The order of the low levels of LiHeH₂⁵⁺ (line with spacings R, 3R/2 and R, R = 1.25 bohr)

Two electrons move in the continuum around fixed nuclei: H(1), Li, He and H(2) lie on a line in that order, with spacings R, 3R/2 and R, where R = 1.25. In atomic units Ĥ = h₁ + h₂ + 1/r₁₂, with h = −∇²/2 − 1/r_H(1) − 3/r_Li − 2/r_He − 1/r_H(2). Energies omit the nuclear repulsion, 2/1.25 + 3/1.25 + 6/1.875 + 2/3.125 + 3/3.125 + 1/4.375 ≈ 9.029. The point group is C∞v, of whose rotations about the z axis only multiples of 45° are used to sort the states. Levels are numbered 1¹Σ⁺, 2¹Σ⁺, … in each sector. How much of their order can be proved?

Bounds are rounded outwards (lower ones down, upper ones up). Gaps come from the printed numbers.

The states of h below −1.14 are counted by the eigenvalues above 1 of its Birman–Schwinger kernel. Expanding that in 2024 Sturmians, with a bound on the rest, shows that eigenvalue number 29 is at most 0.976, so there are only 28: 10×σ + 5×π + 3×δ + φ. Gaussian orbitals |i⟩ approximate those, and 5×σ + 2×π more allow for correlation. Bounds on their residuals prove h ≥ Σ eᵢ|i⟩⟨i| − 1.14(1 − P), where P projects on all 37. These are the main ones used below, with their radius about the centre of charge, their mean inverse distance from each kind of centre (which shows where they sit) and their e:

orbital | √⟨r²⟩ | ⟨1/r_H(1)⟩ | ⟨1/r_Li⟩ | ⟨1/r_He⟩ | ⟨1/r_H(2)⟩ | e
1σ | 0.987 | 0.80 | 2.99 | 0.54 | 0.32 | −6.695
2σ | 1.31 | 0.34 | 0.59 | 2.03 | 0.78 | −4.698
3σ | 1.93 | 1.24 | 0.90 | 0.52 | 0.39 | −3.273
1π | 1.58 | 0.55 | 0.84 | 0.56 | 0.36 | −2.999
4σ | 2.0 | 0.54 | 0.82 | 0.67 | 0.76 | −2.879
5σ | 2.3 | 0.36 | 0.50 | 0.84 | 0.75 | −2.460
2π | 2.1 | 0.44 | 0.55 | 0.67 | 0.51 | −2.339

Without repulsion a configuration has its bare energy, the sum of its e. A state with an electron outside P is only known to lie above −6.695 − 1.14 = −7.835, a ceiling on every bound from these orbitals. Bazley's projection restores part of the repulsion: by Cauchy–Schwarz, 1/r₁₂ is at least the operator that is (Q r₁₂ Q)⁻¹ on a set Q of configurations and 0 elsewhere, so that replacement lowers every level. Here Q holds all 1369 products, and the true Ĥ in the same space gives upper bounds (53 s). Each gap is relative to the level's distance below the one-electron ion at −6.693.

level | leading configuration (uncertified) | its bare energy | lower | upper | gap
1¹Σ⁺ | (1σ)² 94% | −6.695 − 6.695 = −13.390 | −11.824 | −11.679 | 2.9%
1³Σ⁺ | 1σ 2σ 99% | −6.695 − 4.698 = −11.393 | −10.860 | −10.850 | 0.24%
2¹Σ⁺ | 1σ 2σ 95% | −6.695 − 4.698 = −11.393 | −10.816 | −10.792 | 0.59%
2³Σ⁺ | 1σ 3σ 90% | −6.695 − 3.273 = −9.968 | −9.270 | −9.251 | 0.74%
3¹Σ⁺ | 1σ 3σ 76% | −6.695 − 3.273 = −9.968 | −9.194 | −9.157 | 1.5%
3³Σ⁺ | 1σ 4σ 86% | −6.695 − 2.879 = −9.574 | −9.033 | −9.018 | 0.65%
1³Π | 1σ 1π 93% | −6.695 − 2.999 = −9.694 | −9.021 | −9.003 | 0.78%
1¹Π | 1σ 1π 86% | −6.695 − 2.999 = −9.694 | −8.973 | −8.941 | 1.4%
4¹Σ⁺ | 1σ 4σ 61% | −6.695 − 2.879 = −9.574 | −8.948 | −8.894 | 2.5%
4³Σ⁺ | 1σ 5σ 90% | −6.695 − 2.460 = −9.155 | −8.691 | −8.674 | 0.86%
5¹Σ⁺ | 1σ 5σ 75% | −6.695 − 2.460 = −9.155 | −8.658 | −8.623 | 1.8%
2³Π | 1σ 2π 91% | −6.695 − 2.339 = −9.034 | −8.530 | −8.509 | 1.2%
2¹Π | 1σ 2π 83% | −6.695 − 2.339 = −9.034 | −8.502 | −8.467 | 2.0%

The same calculation puts every other level at −8.324 or above, so exactly 5·1 + 2·2 + 4·3 + 2·6 = 33 states lie lower, counting each level's spin and spatial degeneracy. The proved order is 1¹Σ⁺ < 1³Σ⁺ < 2¹Σ⁺ < 2³Σ⁺ < 3¹Σ⁺ < {3³Σ⁺, 1³Π} < {1¹Π, 4¹Σ⁺} < 4³Σ⁺ < 5¹Σ⁺ < 2³Π < 2¹Π, with overlapping enclosures in braces. Repulsion puts 3³Σ⁺ below 1¹Π, although 1σ 4σ starts 0.120 above 1σ 1π.

Separate Temple–Lehmann bounds with correlated Gaussians narrow 1¹Σ⁺ to [−11.6897797, −11.6897100], 1³Σ⁺ to [−10.8513926, −10.8513288] and 1³Π to [−9.00697, −9.00560]. That sharpens the order to 1¹Σ⁺ < 1³Σ⁺ < 2¹Σ⁺ < 2³Σ⁺ < 3¹Σ⁺ < 3³Σ⁺ < 1³Π < {1¹Π, 4¹Σ⁺} < 4³Σ⁺ < 5¹Σ⁺ < 2³Π < 2¹Π.

Where one configuration makes up at least half of both a triplet and a singlet of the same symmetry, the best of these enclosures test Hund's rule. The means are those of the pure configuration in each spin:

configuration | levels | ⟨r₁₂⟩ | ⟨1/r₁₂⟩ | singlet − triplet | lower level
1σ 2σ | 1³Σ⁺, 2¹Σ⁺ | 2.00, 1.96 | 0.550, 0.602 | [0.0353288, 0.0593926] | triplet
1σ 3σ | 2³Σ⁺, 3¹Σ⁺ | 1.59, 1.47 | 0.763, 0.932 | [0.057, 0.113] | triplet
1σ 4σ | 3³Σ⁺, 4¹Σ⁺ | 2.12, 2.09 | 0.589, 0.750 | [0.070, 0.139] | triplet
1σ 1π | 1³Π, 1¹Π | 1.60, 1.49 | 0.748, 0.878 | [0.03260, 0.06597] | triplet
1σ 5σ | 4³Σ⁺, 5¹Σ⁺ | 2.60, 2.59 | 0.464, 0.493 | [0.016, 0.068] | triplet
1σ 2π | 2³Π, 2¹Π | 2.27, 2.25 | 0.527, 0.564 | [0.007, 0.063] | triplet